Γ₈⊗t₂ Jahn–Teller model with anharmonicity: bounds on ⟨N⟩

An electronic quartet is coupled to three degenerate vibrations aᵢ through Hermitian 4×4 matrices with ΓᵢΓₖ + ΓₖΓᵢ = 2δᵢₖ. Their number of quanta, N = Σaᵢ†aᵢ, has no cut-off, and in units of one quantum
H = N + 0.1N(N − 1) + 0.4ΣᵢΓᵢ(aᵢ + aᵢ†).
Enclose ⟨N⟩ in the lowest of the states that H connects to a state with no quanta.

Bounds are rounded outwards (lower ones down, upper ones up), and pivots are rounded down. Widths come from the printed numbers.

With A = ΣΓᵢaᵢ, anticommutation gives AA† + A†A = 2N + 3. So repeated A† generates a chain from N = 0, along which A†A takes the values 0, 3, 2, 5, 4, …. In this chain d(n) = ⟨n|H|n⟩ and β(n) = ⟨n−1|H|n⟩², counting sites from 0.
d(2j) = 2j + 0.1(2j)(2j−1) = 0.4j² + 1.8j, β(2j) = 0.16(2j).
d(2j+1) = (2j+1) + 0.1(2j+1)(2j) = 0.4j² + 2.2j + 1, β(2j+1) = 0.16(2j+3).
Thus d = 0, 1, 2.2, 3.6, 5.2, 7, 9, 11.2, … and β = 0, 0.48, 0.32, 0.8, 0.64, 1.12, 0.96, 1.44, ….

The lowest state is a trial state for H + εN, whose lowest level therefore obeys E(ε) ≤ E(0) + ε⟨N⟩. So E(0) is needed from above, and E(±ε) from below. The state ψ = (100, −55, 13, −3) has Σψ² = 13203 and Σdψ² = 3025 + 371.8 + 32.4 = 3429.2, and the links subtract 2(5500√0.48 + 715√0.32 + 39√0.8) ≥ 8499.7, so ⟨H⟩ ≤ (3429.2 − 8499.7)/13203 ≤ −0.384. Its own value of N, (3025 + 338 + 27)/13203 ≈ 0.257, is no bound.

For ε = 0.05, d(2j) = 0.4j² + 1.9j and d(2j+1) = 0.4j² + 2.3j + 1.05. For any weight q > 0, a link can lower the energy by at most qψ(n)² + (β/q)ψ(n−1)², by a completed square. So H ≥ diag R, with R(n) = d(n) − q(n) − β(n+1)/q(n+1) and q(0) = 0. The weights q(2j) = 0.64(2j) and q(2j+1) = 0.64(2j+3) give
R(2j) = 0.4j² + 1.9j − 0.64(2j) − 0.25 = 0.4j² + 0.62j − 0.25,
R(2j+1) = 0.4j² + 2.3j + 1.05 − 0.64(2j+3) − 0.25 = 0.4j² + 1.02j − 1.12.
Beyond site 3, R(n) ≥ R(5) = 2.52 ≥ x = −0.3717, so there the pivots of H − x, eliminated inwards by p(n) = d(n) − x − β(n+1)/p(n+1), are at least q(n). From q(4) = 2.56, rounding down:
p(3): 4.1217 − 0.64/2.56 → 3.8717
p(2): 2.6717 − 0.8/3.8717 → 2.465
p(1): 1.4217 − 0.32/2.465 → 1.2918
p(0): 0.3717 − 0.48/1.2918 → 0.0001
All are positive, so E(0.05) ≥ −0.3717.

For ε = −0.05, d(2j) = 0.4j² + 1.7j and d(2j+1) = 0.4j² + 2.1j + 0.95. The same q gives R(2j) = 0.4j² + 0.42j − 0.25 and R(2j+1) = 0.4j² + 0.82j − 1.22. Beyond site 3, R(n) ≥ R(5) = 2.02 ≥ x = −0.3978, and from q(4) = 2.56:
p(3): 3.8478 − 0.64/2.56 → 3.5978
p(2): 2.4978 − 0.8/3.5978 → 2.2754
p(1): 1.3478 − 0.32/2.2754 → 1.2071
p(0): 0.3978 − 0.48/1.2071 → 0.0001
So E(−0.05) ≥ −0.3978.

Hence ⟨N⟩ ≥ (−0.3717 + 0.384)/0.05 = 0.246 and ⟨N⟩ ≤ (−0.384 + 0.3978)/0.05 = 0.276. With more digits in the energies, and ⟨N⟩ ≈ 0.260 as the scale:
last site kept | ε | lower | upper | width/⟨N⟩
1 | ±0.1 | −0.34 | 0.86 | 4.6
1 | ±0.01 | −5.6 | 6.2 | 45
1 | ±0.001 | −59 | 59 | 454
3 | ±0.1 | 0.244 | 0.279 | 0.13
3 | ±0.01 | 0.241 | 0.280 | 0.15
3 | ±0.001 | 0.08 | 0.44 | 1.4
6 | ±0.1 | 0.245 | 0.277 | 0.12
6 | ±0.01 | 0.2587 | 0.2619 | 0.012
6 | ±0.001 | 0.26016 | 0.26048 | 0.0012

The curvature −E″(0) ≈ 0.31 adds about 0.31|ε| to the width at small ε, while errors in the energies are divided by |ε|. From the row with last site 6 and ε = ±0.001, 0.26016 ≤ ⟨N⟩ ≤ 0.26048.